Two spin-½ fermions in a triple well, in one dimension

Two spin-½ fermions (ħ = m = 1) move in the continuum on the whole line, in the potential v(x) = −3.5 exp(−(x + 2.5)²) − 3 exp(−x²) − 3 exp(−(x − 2.5)²). They have the softened dipolar repulsion w(r) = 2/(r² + 1)^(3/2). E is the lowest singlet, and E′ the lowest triplet.

Bounds, including those on v and orbital energies, are rounded outwards (lower ones down, upper ones up). Tabulated gaps come from the printed numbers.

Cutting the line at ±7 with Neumann conditions can only lower E, and v ≥ −0.001 outside. With one or two particles out there, their repulsion dropped and the rest bounded as below, the energy is at least −2.439 − 0.001 = −2.440 or −2 × 0.001 = −0.002. So a lower bound for |x| < 7 holds on the whole line, up to −2.440.

Inside the cuts, orbitals 1 to 4 have energies of at least −2.439, −2.133, −1.913, −0.838. Dropping w gives E ≥ −2 × 2.439 = −4.878.

A preliminary trial state gives E ≤ −4.5. Bazley's inequality w ≥ P[P(w + c)⁻¹P]⁻¹P − c holds for any projection P and shift c > 0. If P keeps the orbital products with energy under the cutoff −4.5 + c, all others stay at or above −4.5, and a finite matrix gives the bound. For the orbitals (1,1) alone, ⟨w⟩ ≈ 1.149 would become 1/0.9503 − 0.3 ≈ 0.752 at c = 0.3. The cutoff −4.2 keeps (1,1), (1,2), (1,3) and (2,2), where 1/(w + 0.3) ≈ [[0.950, −0.446, −0.202, −0.161], [−0.446, 2.381, −0.614, 0.360], [−0.202, −0.614, 2.495, 0.018], [−0.161, 0.360, 0.018, 1.599]]. From unrounded entries and orbital energies, H becomes [[−3.9574, 0.2613, 0.1628, 0.0621], [0.2613, −4.3491, 0.1502, −0.0929], [0.1628, 0.1502, −4.2001, −0.0225], [0.0621, −0.0929, −0.0225, −3.9113]], which gives −4.514. The final trial state's main configurations in the first eight orbitals have these uncertified weights.
orbitals | energy | in that matrix's lowest state | in the final trial state
(1,2) | −2.439 − 2.133 = −4.572 | 0.7860 | 0.7756
(1,1) | −2 × 2.439 = −4.878 | 0.1375 | 0.1123
(1,3) | −2.439 − 1.913 = −4.352 | 0.0486 | 0.0760
(2,2) | −2 × 2.133 = −4.266 | 0.0279 | 0.0290
(2,3) | −2.133 − 1.913 = −4.046 | left out | 0.0041
(1,4) | −2.439 − 0.838 = −3.277 | left out | 0.0014
(3,3) | −2 × 1.913 = −3.826 | left out | 0.0010
all others | – | under 0.0005 | 0.0006

Rayleigh–Ritz with walls at ±7 gives upper bounds, and gaps are relative to w's effect, 0.372.
c | cutoff | Neumann states | lower | upper | gap | time
0.3 | −4.2 | 4 | −4.514 | −4.496 | 4.8% | 70 ms
2 | −2.5 | 11 | −4.50580 | −4.50495 | 0.23% | 80 ms
5 | 0.5 | 52 | −4.505575 | −4.505547 | 0.0075% | 0.10 s
10 | 5.5 | 138 | −4.5055689 | −4.5055647 | 0.0011% | 0.12 s
So −4.5055689 ≤ E ≤ −4.5055647. Even without w, the enclosures of the orbital energies would leave a gap of 1.6×10⁻⁶. Removing one particle leaves one particle in [−2.43878, −2.43877], costing 2.0667847 to 2.0667989.

The same method encloses the other state.
state | bound without w (inside the cuts) | main orbitals and weight | lower | upper | minus E
lowest triplet | −4.572 | (1,2), 93% | −4.4990271 | −4.4990183 | [0.0065376, 0.0065506]

Other repulsions give:
w | E | E′ − E
0.2/(r² + 1)^(3/2) | [−4.76883, −4.76882] | [0.20740, 0.20743]
0.5/(r² + 1)^(3/2) | [−4.64390, −4.64389] | [0.09552, 0.09554]
1/(r² + 1)^(3/2) | [−4.55774, −4.55773] | [0.02837, 0.02840]
3/(r² + 1)^(3/2) | [−4.47775, −4.47774] | [0.00225, 0.00228]